Order of two Bloch levels at Γ in a base-centred orthorhombic lattice with space group Ccce

A particle in the infinite continuum has H = −∇² + V, with

V = 2 C₁ + 0.8 C₂
C₁ = cos x sin y sin z
C₂ = sin x cos y sin 2z

The coordinates are the phases bᵢ·r of the conventional cell's reciprocal basis, so ∇² = ∂x² + 1.5∂y² + 2∂z², with energies in units of ħ²b₁²/2m. Reciprocal vectors G = (h, j, l) have integer entries with h + j even, and |G|² = h² + 1.5j² + 2l².

At Bloch vector k = (0, 0, 0), sector A is even under (x, y, z) → (−x, −y, −z), and odd under (−x + π, y, z + π) and (x, −y, z + π). Sector B is odd under (−x + π, y, z + π), (x, −y, z + π) and (x + π, y, −z). Bound their lowest levels, E_A and E_B, and Δ = E_B − E_A.

Bounds and percentage ranges are rounded outwards (lower limits down, upper ones up). Percentages, and bounds on Δ for this V, come from the printed numbers.

Term by term V ≥ −(2×1 + 0.8×1) = −2.8, and subdividing the cell proves V ≥ v = −2.01.

Sector A has symmetrized waves of kinetic energy 2, 4.5, 6, …, of which 13 are needed.

function | kinetic energy t | mean square
f₁ = cos z | 2 | 1/2
f₂ = sin x cos y sin z | 4.5 | 1/8
f₃ = cos 2x cos z | 6 | 1/4
f₄ = cos 2y cos z | 8 | 1/4
f₅ = sin 2x sin 2y | 10 | 1/4
f₆ = cos x sin y sin 2z | 10.5 | 1/8
f₇ = cos 2x cos 2y cos z | 12 | 1/8
f₈ = cos 3z | 18 | 1/2
f₉ = sin x cos y sin 3z | 20.5 | 1/8
f₁₀ = cos 2x cos 3z | 22 | 1/4
f₁₁ = cos 2y cos 3z | 24 | 1/4
f₁₂ = cos 2x cos 2y cos 3z | 28 | 1/8
f₁₃ = sin 2x sin 2y cos 4z | 42 | 1/8

C₁f₁ = (1/2) f₆
C₂f₁ = (1/2) f₂ + (1/2) f₉
Vf₁ = 0.4 f₂ + f₆ + 0.4 f₉
C₁f₆ = (1/8) f₁ + (1/8) f₃ − (1/8) f₄ − (1/8) f₇ − (1/8) f₈ − (1/8) f₁₀ + (1/8) f₁₁ + (1/8) f₁₂
C₂f₆ = (1/8) f₅ − (1/8) f₁₃
Vf₆ = 0.25 f₁ + 0.25 f₃ − 0.25 f₄ + 0.1 f₅ − 0.25 f₇ − 0.25 f₈ − 0.25 f₁₀ + 0.25 f₁₁ + 0.25 f₁₂ − 0.1 f₁₃

So f₁ has energy θ = 2, and squared couplings (after normalization) w₂ = 0.4²/4 = 0.04, w₆ = 1²/4 = 0.25 and w₉ = 0.4²/4 = 0.04. Orthogonal to f₁ and f₆, H ≥ t + v ≥ 4.5 − 2.01 = 2.49. So E = 1.9 is a lower bound if the Schur complement of H − E on f₁ and f₆ is nonnegative. Each other function lowers that by at most the product of its couplings over t + v − E, which leaves 1/2 × [[a, b], [b, c]], with
a = 0.1 − 0.04/0.59 − 0.04/16.59 ≥ 0.0297
c = 2.15 − 0.03125/2.09 − 0.03125/4.09 − 0.005/6.09 − 0.015625/8.09 − 0.0625/14.09 − 0.03125/18.09 − 0.03125/20.09 − 0.015625/24.09 − 0.0025/38.09 ≥ 2.1162
b = 0.25
As a > 0 and ac ≥ b², E_A ≥ 1.9. From above, f₁ + u f₆ has energy (2 + 0.5 u + 2.625 u²)/(1 + 0.25 u²), and u = −0.12 gives E_A ≤ 1.971.

Sector B starts at t = 2, 2.5, 4.5, …, of which nine are needed.

function | t | mean square
g₁ = sin z | 2 | 1/2
g₂ = cos x sin y | 2.5 | 1/4
g₃ = sin x cos y cos z | 4.5 | 1/8
g₄ = cos 2x sin z | 6 | 1/4
g₅ = cos 2y sin z | 8 | 1/4
g₆ = cos x sin y cos 2z | 10.5 | 1/8
g₇ = cos 2x cos 2y sin z | 12 | 1/8
g₈ = sin 2x sin 2y sin 2z | 18 | 1/8
g₉ = sin x cos y cos 3z | 20.5 | 1/8

C₁g₁ = (1/2) g₂ − (1/2) g₆
C₂g₁ = (1/2) g₃ − (1/2) g₉
Vg₁ = g₂ + 0.4 g₃ − g₆ − 0.4 g₉
C₁g₂ = (1/4) g₁ + (1/4) g₄ − (1/4) g₅ − (1/4) g₇
C₂g₂ = (1/4) g₈
Vg₂ = 0.5 g₁ + 0.5 g₄ − 0.5 g₅ − 0.5 g₇ + 0.2 g₈

Here θ = 2, and w₂ = 1²/2 = 0.5, w₃ = 0.4²/4 = 0.04, w₆ = 1²/4 = 0.25 and w₉ = 0.4²/4 = 0.04. Keeping g₁ and g₂, with E = 1.39 below 4.5 − 2.01:
a = 0.61 − 0.04/1.1 − 0.25/7.1 − 0.04/17.1 ≥ 0.536
c = 0.555 − 0.125/2.6 − 0.125/4.6 − 0.0625/8.6 − 0.01/14.6 ≥ 0.471
b = 0.5
As a > 0 and ac ≥ b², E_B ≥ 1.39. From above, g₁ + u g₂ has energy (2 + u + 1.25 u²)/(1 + 0.5 u²), and u = −1 gives E_B ≤ 1.50.

So far −0.581 ≤ Δ ≤ −0.4, which already puts B lower. Now let P project on a sector's n functions of least kinetic energy, listed above or not. Ritz's upper bound ignores the rest. Schur's lower bound keeps the couplings to them, but lowers V to −2.01 among them. Aronszajn's lowers W = V + 2.01 ≥ 0 to WP(PWP)⁻¹PW, and also bounds the second level, which Temple's inequality needs.

sector | n | Ritz (upper) | Schur | Aronszajn | Temple | (upper − best lower)/splitting | time
A | 1 | 2.00 | 1.89 | 1.89 | 1.42 | 21% | 4 ms
A | 3 | 1.985 | 1.943 | 1.944 | 1.866 | 7.9% | 4 ms
A | 7 | 1.9548 | 1.9521 | 1.9521 | 1.9377 | 0.52% | 5 ms
A | 16 | 1.952498 | 1.952469 | 1.952469 | 1.952221 | 0.0056% | 7 ms
A | 36 | 1.9524734 | 1.9524712 | 1.9524712 | 1.9524400 | 0.00042% | 8 ms
B | 1 | 2.00 | 0.20 | 0.42 | −3.48 | 304% | 5 ms
B | 3 | 1.492 | 1.410 | 1.417 | 1.183 | 14% | 5 ms
B | 7 | 1.4393 | 1.4312 | 1.4314 | 1.3811 | 1.5% | 5 ms
B | 16 | 1.432581 | 1.432480 | 1.432481 | 1.431180 | 0.019% | 5 ms
B | 36 | 1.4324898 | 1.4324880 | 1.4324880 | 1.4324437 | 0.00035% | 8 ms

Hence −0.5199854 ≤ Δ ≤ −0.5199814, and B is lower. Among all the levels at this k (uncertified), E_A is band 3 and E_B is band 2.

First-order perturbation theory gives Δ = 0, missing the splitting. Second order gives 2 − 0.04/2.5 − 0.25/8.5 − 0.04/18.5 ≈ 1.952426 for A, which is provably too low, by 0.0086% to 0.0092% of |Δ|. For B it gives 2 − 0.5/0.5 − 0.04/2.5 − 0.25/8.5 − 0.04/18.5 ≈ 0.952426, which is provably too low, by about 92% of |Δ|.

By Hellmann–Feynman, ⟨C⟩ is a level's slope in that term's amplitude. Every term has mean 0 in f₁ and g₁. The means in the converged states are uncertified, and the last column is proved.

term | mean in state A | in state B | Δ without the term
C₁ | −0.03 | −0.39 | [−0.000001, 0.000001]
C₂ | −0.04 | −0.02 | [−0.530, −0.529]